Exactly solvable pieces for the spin-1 Heisenberg model on a four-coordinated tetragonal net, J = (2/3, 1, 1)

Spins 1 sit on an infinite four-coordinated tetragonal net. Its 3D cell has eight sites (A1 to A8), and A4(0,0,−1) is A4 shifted by (0,0,−1) cells. Each cell's 16 bonds form three symmetry classes:
class 1, J₁ = 2/3: A1–A5, A2–A8, A3–A4(0,0,−1), A6–A7 (making dimers)
class 2, J₂ = 1: A1–A5(0,0,−1), A2–A8(0,0,1), A3–A4, A6–A7(0,0,−1) (making dimers)
class 3, J₃ = 1: A1–A2, A1–A3, A2–A6, A3–A6, A4–A5(−1,0,1), A4–A7(0,−1,0), A5–A8(0,−1,0), A7–A8(−1,0,1) (making squares)
H = Σ J Sᵢ·Sⱼ counts each bond once, with ħ = 1. Bound the ground-state energy per site, e.

Decimal bounds are rounded outwards (lower ones down, upper ones up). Gaps and percentages come from the printed numbers.

Let cₖ be the mean of ⟨S·S⟩ over class k. The classes have 1/2, 1/2 and 1 bonds per site, so e = (1/3)c₁ + (1/2)c₂ + c₃. An operator inequality on a small piece, averaged over its symmetry copies, constrains c₁, c₂ and c₃ in any state. Minimizing e under such constraints gives a lower bound. A piece's sites are numbered as listed, and a sum of spins shares its letter with its quantum number.

Single bonds allow −2 ≤ c₁, c₂, c₃ ≤ 1, so e ≥ −11/3, with the optimum c = (−2, −2, −2).

Stars.
(a) On the three-arm star {A1, A2, A3, A5(0,0,−1)}, K = S₂+S₃+S₄ and T = S₁+K give S₁·K = (1/2)T(T+1) − (1/2)K(K+1) − 1, with minimum −4 at (K, T) = (3, 2) (next −3 at (2, 1), then −2 at (1, 0)). Its bonds 1–4 (class 2) and 1–2, 1–3 (class 3) give c₂ + 2c₃ ≥ −4, which the last optimum's −6 violates.
(b) On the four-arm star {A1, A2, A3, A5, A5(0,0,−1)}, K = S₂+S₃+S₄+S₅ and T = S₁+K give S₁·K = (1/2)T(T+1) − (1/2)K(K+1) − 1, with minimum −5 at (K, T) = (4, 3) (next −4 at (3, 2), then −3 at (2, 1)). Its bonds 1–4 (class 1), 1–5 (class 2) and 1–2, 1–3 (class 3) give c₁ + c₂ + 2c₃ ≥ −5, which the last optimum's −8 violates.
By (a) and (b), e = (1/6)(c₂ + 2c₃) + (1/3)(c₁ + c₂ + 2c₃) ≥ −2/3 − 5/3 = −7/3, now at c = (−1, −2, −1).

Complete multipartite pieces.
(c) On the square {A1, A6, A2, A3} (opposite corners first), K = S₁+S₂, L = S₃+S₄ and T = K+L give K·L = (1/2)T(T+1) − (1/2)L(L+1) − (1/2)K(K+1), with minimum −6 at (K, L, T) = (2, 2, 0) (next −5 at (2, 2, 1)). Its four bonds of class 3 give 4c₃ ≥ −6, which the last optimum's −4 satisfies.
They gain nothing, as c = (−1, −2, −1) still satisfies the one inequality kept for these pieces.

Trial states give upper bounds.
Put A2, A3, A5 and A7 down and A1, A4, A6 and A8 up in every cell. Then 4 of 4, 4 of 4 and 8 of 8 bonds are antiparallel, so c = (−1, −1, −1) and e ≤ −11/6 < −1.8333.
On each antiparallel bond, with i up and j down, now apply exp(−2iθ SˣᵢSʸⱼ), and write s = sin θ, u = cos θ. These gates commute, and a partner of spin S shortens a site's mean spin by u^(2S). Summing 2S over a site's partners gives m = 8. With g = uᵐ⁻¹, a gated bond's ⟨S·S⟩ is multiplied by gᵢgⱼ + s(gᵢ + gⱼ):
  c₁ = −u¹⁴ − 2su⁷
  c₂ = −u¹⁴ − 2su⁷
  c₃ = −u¹⁴ − 2su⁷
At s = 0.13, c ≈ (−1.1325, −1.1325, −1.1325) and e ≤ −2.0762.
Or isolate the squares {A1, A6, A2, A3} and {A4, A8(−1,−1,1), A7(0,−1,0), A5(−1,0,1)}, repeated in every cell. Rotation-averaged ground states make all other bonds vanish. On {A1, A6, A2, A3}, the levels are those of (c). So e ≤ (−2 × 6)/8 = −3/2 = −1.5.

Each row keeps the pieces above it, except in the last column. Gaps run from the exact fractions above to the −2.0762 of the gated state, relative to its magnitude.
pieces added | inequalities kept for these pieces (the strongest for each left side) | e ≥ | gap | e ≥ from these and single bonds
single bonds | 6 | −3.6667 | 77% | −3.6667
stars | 8 | −2.3334 | 12% | −2.3334
complete multipartite pieces | 1 | −2.3334 | 12% | −3.1667
The last column also rests on:
  for complete multipartite pieces, e = (1/3)c₁ + (1/2)c₂ + (1/4)(4c₃) ≥ −2/3 − 1 − 3/2 = −19/6
Of the inequalities kept in all rows together, six aren't printed above, as no bound in the table needs them.

So −2.3334 ≤ e ≤ −2.0762. The gated state leaves slack 0.6025 in (a) and 0.4700 in (b). Multiplied by 1/6 and 1/3, that is 39% and 61% of the gap of 0.2572. With e ≤ −2.0762, the inequalities above force c₁ ≤ −0.228; c₂ ≤ 0.181; −1.500 ≤ c₃ ≤ −0.409.

Varying J₃ alone also uses:
  c₁ + c₂ ≥ −3, from equal weights on the two-arm star {A1, A5, A5(0,0,−1)}
The bound is then a broken line:
J₃ | optimal c | e ≥
0 to 1 | (−1, −2, −1) | −4/3 − J₃
1 to 2 | (−1, −1, −3/2) | −5/6 − (3/2)J₃